The order of the low levels of He₄⁶⁺ (tall pyramid, R = 1.25 bohr)

Two electrons move in the continuum around fixed nuclei: He(2), He(3) and He(4) form an equilateral triangle of side R, and He(1) is 3R/2 from each of them, where R = 1.25. In atomic units Ĥ = h₁ + h₂ + 1/r₁₂, with h = −∇²/2 − 2/r_He(1) − 2/r_He(2) − 2/r_He(3) − 2/r_He(4). Energies omit the nuclear repulsion, 3·4/1.25 + 3·4/1.875 = 16. The point group is C3v, with He(1) at (0, 0, 1.30), He(2) at (0.72, 0, −0.43), He(3) at (−0.36, 0.63, −0.43) and He(4) at (−0.36, −0.63, −0.43). Levels are numbered 1¹A₁, 2¹A₁, … in each sector. How much of their order can be proved?

Bounds are rounded outwards (lower ones down, upper ones up). Gaps come from the printed numbers.

The states of h below −1.68 are counted by the eigenvalues above 1 of its Birman–Schwinger kernel. Expanding that in 2024 Sturmians, with a bound on the rest, shows that eigenvalue number 27 is at most 0.967, so there are only 26: 9×a₁ + 8×e + a₂. Gaussian orbitals |i⟩ approximate those, and 3×a₁ + 2×e more allow for correlation. Bounds on their residuals prove h ≥ Σ eᵢ|i⟩⟨i| − 1.68(1 − P), where P projects on all 33. These are the main ones used below, with their radius about the centre of charge, their mean inverse distance from each kind of centre (which shows where they sit) and their e:

orbital | √⟨r²⟩ | ⟨1/r_He(1)⟩ | ⟨1/r_He(2)⟩ | e
1a₁ | 0.912 | 0.60 | 1.33 | −7.116
1e | 1.12 | 0.54 | 1.29 | −5.353
2a₁ | 1.34 | 1.89 | 0.65 | −5.244
3a₁ | 1.52 | 0.88 | 0.77 | −3.710
4a₁ | 1.8 | 0.54 | 0.69 | −3.271
2e | 1.7 | 0.67 | 0.70 | −3.216

Without repulsion a configuration has its bare energy, the sum of its e. A state with an electron outside P is only known to lie above −7.116 − 1.68 = −8.796, a ceiling on every bound from these orbitals. Bazley's projection restores part of the repulsion: by Cauchy–Schwarz, 1/r₁₂ is at least the operator that is (Q r₁₂ Q)⁻¹ on a set Q of configurations and 0 elsewhere, so that replacement lowers every level. Here Q holds all 1089 products, and the true Ĥ in the same space gives upper bounds (29 s). Each gap is relative to the level's distance below the one-electron ion at −7.112.

level | leading configuration (uncertified) | its bare energy | lower | upper | gap
1¹A₁ | (1a₁)² 97% | −7.116 − 7.116 = −14.232 | −13.194 | −13.126 | 1.1%
1³A₁ | 1a₁ 2a₁ over 99% | −7.116 − 5.244 = −12.360 | −11.762 | −11.744 | 0.39%
1³E | 1a₁ 1e over 99% | −7.116 − 5.353 = −12.469 | −11.730 | −11.696 | 0.74%
2¹A₁ | 1a₁ 2a₁ 97% | −7.116 − 5.244 = −12.360 | −11.675 | −11.639 | 0.80%
1¹E | 1a₁ 1e 95% | −7.116 − 5.353 = −12.469 | −11.412 | −11.288 | 3.0%
2³A₁ | 1a₁ 3a₁ 98% | −7.116 − 3.710 = −10.826 | −10.160 | −10.131 | 0.96%
3¹A₁ | 1a₁ 3a₁ 94% | −7.116 − 3.710 = −10.826 | −10.055 | −9.992 | 2.2%
2³E | 1e 2a₁ 99% | −5.353 − 5.244 = −10.597 | −10.022 | −9.999 | 0.80%
2¹E | 1e 2a₁ 91% | −5.353 − 5.244 = −10.597 | −10.022 | −9.997 | 0.87%
1³A₂ | (1e)² over 99% | −5.353 − 5.353 = −10.706 | −9.997 | −9.953 | 1.5%
3¹E | (1e)² 62% | −5.353 − 5.353 = −10.706 | −9.919 | −9.870 | 1.8%
3³A₁ | 1a₁ 4a₁ 98% | −7.116 − 3.271 = −10.387 | −9.815 | −9.790 | 0.93%
4¹A₁ | 1a₁ 4a₁ 82% | −7.116 − 3.271 = −10.387 | −9.799 | −9.712 | 3.3%
3³E | 1a₁ 2e 95% | −7.116 − 3.216 = −10.332 | −9.746 | −9.721 | 0.96%
5¹A₁ | (1e)² 80% | −5.353 − 5.353 = −10.706 | −9.662 | −9.567 | 3.9%
4¹E | 1a₁ 2e 47% | −7.116 − 3.216 = −10.332 | −9.653 | −9.583 | 2.8%

The same calculation puts every other level at −9.515 or above, so exactly 5·1 + 4·2 + 4·3 + 3·6 = 43 states lie lower, counting each level's spin and spatial degeneracy. The proved order is 1¹A₁ < 1³A₁ < 1³E < 2¹A₁ < 1¹E < 2³A₁ < {3¹A₁, 2³E, 2¹E, 1³A₂} < 3¹E < {3³A₁, 4¹A₁, 3³E} < {5¹A₁, 4¹E}, with chains of overlapping enclosures in braces. Within braces, 2³E lies below 1³A₂; 3³A₁ lies below 3³E. Repulsion puts 3³E below 5¹A₁, although 1a₁ 2e starts 0.374 above (1e)².

Separate Temple–Lehmann bounds with correlated Gaussians narrow 1¹A₁ to [−13.133701, −13.133668], 1³A₁ to [−11.745776, −11.745634], 1³E to [−11.699305, −11.699054] and 2¹A₁ to [−11.64402, −11.64390].

Where one configuration makes up at least half of both a triplet and a singlet of the same symmetry, the best of these enclosures test Hund's rule. The means are those of the pure configuration in each spin:

configuration | levels | ⟨r₁₂⟩ | ⟨1/r₁₂⟩ | singlet − triplet | lower level
1a₁ 2a₁ | 1³A₁, 2¹A₁ | 1.79, 1.63 | 0.623, 0.758 | [0.101614, 0.101876] | triplet
1a₁ 1e | 1³E, 1¹E | 1.45, 1.04 | 0.779, 1.28 | [0.287054, 0.411305] | triplet
1a₁ 3a₁ | 2³A₁, 3¹A₁ | 1.65, 1.52 | 0.707, 0.883 | [0.076, 0.168] | triplet
1e 2a₁ | 2³E, 2¹E | 1.85, 1.84 | 0.604, 0.643 | [−0.023, 0.025] | undecided
1a₁ 4a₁ | 3³A₁, 4¹A₁ | 1.89, 1.84 | 0.617, 0.750 | [−0.009, 0.103] | undecided